The saturation field of a Heisenberg magnet on an infinite decorated chain of three sites per cell

Site i has spin sᵢ and spin vector Sᵢ (ħ = 1). H is the sum of h over all shifts of the site numbers by multiples of 3. When −BΣᵢ Sᵢᶻ is added, the fully polarized state is a ground state exactly when B ≥ B*. Enclose B* for
  (a) h = S₁·S₂ + S₁·S₃ + S₁·S₄ + S₃·S₄ + S₃·S₆, with all spins 1
  (b) h = S₁·S₂ + S₁·S₃ + 2S₁·S₄ + 2S₃·S₄ + S₃·S₆, with all spins 1
  (c) h = S₁·S₂ + S₁·S₃ + S₁·S₄ + S₃·S₄ + S₃·S₆, with spin 2 on sites 1 and 2; 3/2 on site 3
  (d) h = 2S₁·S₂ + S₁·S₃ + S₁·S₄ + S₃·S₄ + S₃·S₆, with spin 3/2 on sites 1 and 3; 1 on site 2

Bounds are rounded outwards (lower ones down, upper ones up). Percentages come from the rounded numbers as printed.

(a) Put nᵢ = sᵢ − Sᵢᶻ ≥ 0 and let J be the couplings. Counted from the polarized state, the energy is Σ Jnᵢnⱼ + Σ (B − Σⱼ Jsⱼ)nᵢ plus the transverse exchange. With |A|² = A†A, that exchange is the cross part of W/2, where
  W = (1/4)|S₁⁺ + 4S₂⁺|² + |S₃⁺ + S₆⁺|² + |S₁⁺ + S₃⁺ + S₄⁺|² + translates.
The rest of W is Σ κᵢSᵢ⁻Sᵢ⁺, and Sᵢ⁻Sᵢ⁺ = nᵢ(2sᵢ + 1 − nᵢ) ≤ 2sᵢnᵢ. Both W and Σ Jnᵢnⱼ are nonnegative and can be dropped. So no number of flips lowers the energy once B ≥ Σⱼ Jsⱼ + κᵢsᵢ at every site:
site | Σⱼ Jsⱼ | κᵢ | field
1 | 5 | 1/4 + 1 + 1 = 9/4 | 29/4
2 | 1 | 4 | 5
3 | 4 | 1 + 1 + 1 = 3 | 7
So B* ≤ 29/4.

One magnon, made by Σ uᵢSᵢ⁻, lowers the energy if B < Σ Jsᵢsⱼ(uᵢ − uⱼ)²/Σ sᵢuᵢ². With u = (5, −1, 0), changing sign from cell to cell,
  B* ≥ [6² + 2·5² + 10²]/[5² + 1²] = 93/13 ≥ 7.1538.

Hence 7.1538 ≤ B* ≤ 7.25, a gap of 1.3% of the lower bound.

(b) Now
  W = (1/4)|S₁⁺ + 4S₂⁺|² + |S₁⁺ + S₄⁺|² + (1/4)|4S₃⁺ + S₄⁺|² + |S₃⁺ + S₆⁺|² + |S₁⁺ + S₃⁺ + S₄⁺|² + translates.
It is enough that B reach these fields:
site | Σⱼ Jsⱼ | κᵢ | field
1 | 8 | 1/4 + 1 + 1 + 1/4 + 1 + 1 = 9/2 | 25/2
2 | 1 | 4 | 5
3 | 5 | 4 + 1 + 1 + 1 = 7 | 12
So B* ≤ 25/2.

With u = (8, −1, 1), changing sign from cell to cell,
  B* ≥ [3·9² + 7² + 2·16² + 2²]/[8² + 2·1²] = 404/33 ≥ 12.2424.

Hence 12.2424 ≤ B* ≤ 12.5, a gap of 2.1% of the lower bound.

(c) Now
  W = (1/4)|S₁⁺ + 4S₂⁺|² + |S₃⁺ + S₆⁺|² + |S₁⁺ + S₃⁺ + S₄⁺|² + translates.
It is enough that B reach these fields:
site | Σⱼ Jsⱼ | κᵢ | field
1 | 9 | 1/4 + 1 + 1 = 9/4 | 27/2
2 | 2 | 4 | 10
3 | 7 | 1 + 1 + 1 = 3 | 23/2
So B* ≤ 27/2.

With u = (5, −1, 0), changing sign from cell to cell,
  B* ≥ [4·6² + 6·5² + 4·10²]/[2·5² + 2·1²] = 347/26 ≥ 13.3461.

Hence 13.3461 ≤ B* ≤ 13.5, a gap of 1.2% of the lower bound.

(d) Now
  W = (1/2)|S₁⁺ + 4S₂⁺|² + |S₃⁺ + S₆⁺|² + |S₁⁺ + S₃⁺ + S₄⁺|² + translates.
It is enough that B reach these fields:
site | Σⱼ Jsⱼ | κᵢ | field
1 | 8 | 1/2 + 1 + 1 = 5/2 | 47/4
2 | 3 | 8 | 11
3 | 6 | 1 + 1 + 1 = 3 | 21/2
So B* ≤ 47/4.

With u = (3, −1, 0), changing sign from cell to cell,
  B* ≥ [3·4² + (9/2)·3² + (9/4)·6²]/[(3/2)·3² + 1²] = 339/29 ≥ 11.6896.

Hence 11.6896 ≤ B* ≤ 11.75, a gap of 0.52% of the lower bound.